Choosing moments to bound the energy of a C₁₂H₁₂ non-Kekulé diradical with one square in the Hubbard model

The molecule is C₁₂H₁₂, with the SMILES [CH2]C(=C)C=C1C(=C)C([CH2])=C1C=C. Its 12 carbons, numbered in that order, have one π orbital each, and the 12 bonds are 1–2–3, 4–5–6–7, 8–9, 10–11–12, 2–4, 5–10, 6–8 and 8–10. The Hamiltonian is H = −t Σ hᵢⱼ + U Σ nᵢ↑nᵢ↓, where hᵢⱼ = Σσ (c†ᵢσ cⱼσ + h.c.) hops along a bond. Here t = 1 and U = 3, so energies are in units of t.

E₀ is the lowest energy of this finite lattice model with 12 π electrons. Which of 11 families of constraints raise a lower bound on it most cheaply?

Bounds are rounded outwards (lower ones down, upper ones up). Unless stated otherwise, gaps and percentages come from the printed numbers.

The Hückel levels are ±2.461, ±1.768, ±1.293, ±0.884, ±0.603 and 0 (twice), so 12 free electrons leave an open shell, with two in the two orbitals at 0, at a total of −14.02. With the interaction, the best determinant found, with Sᶻ = 1, gives E₀ ≤ −6.753, and a Lanczos vector of spin 1 over 853,776 determinants gives E₀ ≤ −7.752. Their difference, 0.999, serves as the correlation energy.

A ground state makes the matrix ⟨A†B⟩ positive semidefinite for A, B in any list of operators, and has ⟨A†(Σnᵢ − 12)⟩ = 0, so the least ⟨H⟩ under these conditions is a lower bound. The first list has 1, cᵢσ, nᵢ, nᵢ↑nᵢ↓, cᵢ↑cᵢ↓, the spins Sᵢ and their adjoints. Averaging over spin rotations, particle–hole conjugation and the symmetry (1↔3) leaves 265 unknown moments, and the bound is −14.019, which up to rounding is no better than dropping the interaction. No state has the optimal moments found. They make atom 6 empty, single and double with probabilities p₀ = 0.000, p₁ = 1.000 and p₂ = 0.000, for which Cauchy–Schwarz limits √(⟨h₅₆⟩² + ⟨h₆₇⟩² + ⟨h₆₈⟩²) to √(8p₁)(√p₀ + √p₂) = 0.00, yet they have √(0.705² + 1.735² + 0.673²) = 1.99.

At atom 2 the equations of motion are
  [c₂↑, H] = −c₁↑ − c₃↑ − c₄↑ + 3n₂↓c₂↑,
  [n₂↓c₂↑, H] = 3n₂↓c₂↑ − (n₂↓c₁↑ − S⁻₂c₁↓ + c†₁↓c₂↑c₂↓) − (n₂↓c₃↑ − S⁻₂c₃↓ + c†₃↓c₂↑c₂↓) − (n₂↓c₄↑ − S⁻₂c₄↓ + c†₄↓c₂↑c₂↓).
They suggest some of these 11 candidates, each taken together with adjoints, spin-rotated images and i ↔ j:
- Hubbard operators: nᵢ↓cᵢ↑ on the 12 atoms
- bond hops: c†ᵢσ cⱼσ′ on the 12 bonds
- bond pairs: cᵢσ cⱼσ′ on the 12 bonds
- spin-dressed electrons: Sᶻᵢcⱼ↑ + S⁻ᵢcⱼ↓ on the 12 bonds
- charge-dressed electrons: nᵢcⱼ↑ on the 12 bonds
- pair-dressed holes: c†ⱼ↓cᵢ↑cᵢ↓ on the 12 bonds
- assisted hops: Σσ (nᵢ,−σ − ½)c†ᵢσ cⱼσ on the 12 bonds
- distant spin dressings: Sᶻᵢcₖ↑ + S⁻ᵢcₖ↓ on the 15 pairs i, k two bonds apart
- two-site density matrices: ρ ⪰ 0 on the 12 bonds
- three-site density matrices: ρ ⪰ 0 on the 17 connected triples
- stationarity conditions: ⟨[H, A†B]⟩ = 0, true of any eigenstate, for A and B of the form cᵢ↑ or nᵢ↓cᵢ↑

Each round tries every candidate left. The table gives the share of the remaining gap that it closes, and in brackets the moments that it adds. Of those that close at least 2% and a third of the round's largest share, the best per added moment is kept. A row ends when its family is kept. We stop after six rounds. Figures for sets whose bounds aren't printed use unrounded values.

candidate | round 1 | round 2 | round 3 | round 4 | round 5 | round 6
Hubbard operators | 85% (81) | 75% (70)
bond hops | 77% (306) | 64% (306) | 9% (306) | 14% (290) | 4% (227) | 4% (227)
bond pairs | 48% (112) | 23% (112) | 0% (112) | 0% (96) | 5% (80) | 3% (80)
spin-dressed electrons | 0% (207) | 46% (196) | 57% (296)
charge-dressed electrons | 61% (207) | 38% (196) | 17% (296) | 6% (456) | 11% (378) | 11% (556)
pair-dressed holes | 52% (181) | 23% (181) | 10% (281) | 6% (472) | 13% (378) | 15% (556)
assisted hops | 46% (626) | 24% (615) | 0% (615) | 0% (615) | 0.4% (458) | <0.1% (458)
distant spin dressings | 0% (281) | 12% (281) | 36% (401) | 46% (639) | 22% (608)
two-site density matrices | 39% (11)
three-site density matrices | 69% (570) | 49% (559) | 22% (532) | 34% (454)
stationarity conditions | 0% (110) | 0% (110) | 3% (79) | 1% (79) | 7% (63) | 3% (63)

round | added | moments | largest block | seconds for the kept set | E₀ ≥ | gap/correlation energy
1 | two-site density matrices | 276 | 12 | 0.4 | −11.565 | 382%
2 | Hubbard operators | 346 | 22 | 0.4 | −8.720 | 97%
3 | spin-dressed electrons | 642 | 44 | 0.7 | −8.169 | 42%
4 | three-site density matrices | 1096 | 44 | 2.5 | −8.027 | 28%
5 | distant spin dressings | 1704 | 71 | 5.1 | −7.967 | 22%
6 | pair-dressed holes | 2260 | 93 | 9.8 | −7.935 | 18%

The spin-dressed electrons work together with the two-site density matrices: they raise the bound by under 0.001 in round 1, but by 1.748 in round 2. Once the Hubbard operators are in, the gain from bond hops falls from 2.433 to 0.092. Leaving one family out of the final set multiplies its gap by 1.00 (two-site density matrices), 3.5 (Hubbard operators), 2.2 (spin-dressed electrons), 1.13 (three-site density matrices), 1.30 (distant spin dressings) and 1.17 (pair-dressed holes).

Here are some uncertified moments of the optima found, beside the symmetry-averaged trial state's. Some spin correlations are left out.

moment | round 1 | round 2 | round 6 | trial state
⟨n₁↑n₁↓⟩ | 0.046 | 0.055 | 0.073 | 0.074
⟨n₂↑n₂↓⟩ | 0.047 | 0.146 | 0.151 | 0.153
⟨n₄↑n₄↓⟩ | 0.049 | 0.097 | 0.121 | 0.124
⟨n₅↑n₅↓⟩ | 0.049 | 0.122 | 0.143 | 0.150
⟨n₆↑n₆↓⟩ | 0.061 | 0.126 | 0.140 | 0.141
⟨n₇↑n₇↓⟩ | 0.061 | 0.078 | 0.098 | 0.102
⟨n₈↑n₈↓⟩ | 0.057 | 0.128 | 0.142 | 0.145
⟨h₁₂⟩ | 1.152 | 1.109 | 1.046 | 1.064
⟨h₂₄⟩ | 1.138 | 0.888 | 0.870 | 0.819
⟨h₄₅⟩ | 1.181 | 1.140 | 1.170 | 1.166
⟨h₅₆⟩ | 0.992 | 0.749 | 0.675 | 0.645
⟨h₅,₁₀⟩ | 0.821 | 0.833 | 0.883 | 0.879
⟨h₆₇⟩ | 1.304 | 1.321 | 1.396 | 1.426
⟨h₆₈⟩ | 0.976 | 0.718 | 0.648 | 0.612
⟨S₁·S₂⟩ | – | – | −0.283 | −0.290
⟨S₂·S₄⟩ | – | – | −0.182 | −0.158
⟨S₄·S₅⟩ | – | – | −0.322 | −0.311
⟨S₅·S₆⟩ | – | – | −0.101 | −0.094
⟨S₅·S₁₀⟩ | – | – | −0.192 | −0.185
⟨S₆·S₇⟩ | – | – | −0.458 | −0.466

With the multipliers checked in interval arithmetic, the families kept give −7.935 ≤ E₀ ≤ −7.752. For other values of U, here is the bracket with the first list and Hubbard operators, and the share of it that one more family closes.

U | 1 | 2 | 4 | 8 | 16
E₀ ≤ | −11.463 | −9.385 | −6.496 | −3.754 | −1.967
E₀ ≥ | −11.796 | −10.069 | −7.650 | −4.996 | −2.831
bond hops | 1% | 3% | 6% | 6% | 4%
bond pairs | 0% | 0% | 0% | 0% | 0%
spin-dressed electrons | 60% | 59% | 56% | 57% | 60%
charge-dressed electrons | 15% | 16% | 17% | 18% | 16%
pair-dressed holes | 11% | 9% | 7% | 5% | 2%
assisted hops | 0% | 0% | 0% | 0% | 0%
distant spin dressings | 50% | 42% | 32% | 23% | 13%
two-site density matrices | 0% | 0% | 0% | 0% | 0%
three-site density matrices | 22% | 22% | 22% | 26% | 29%
stationarity conditions | 0% | 0% | 0% | 0% | 0%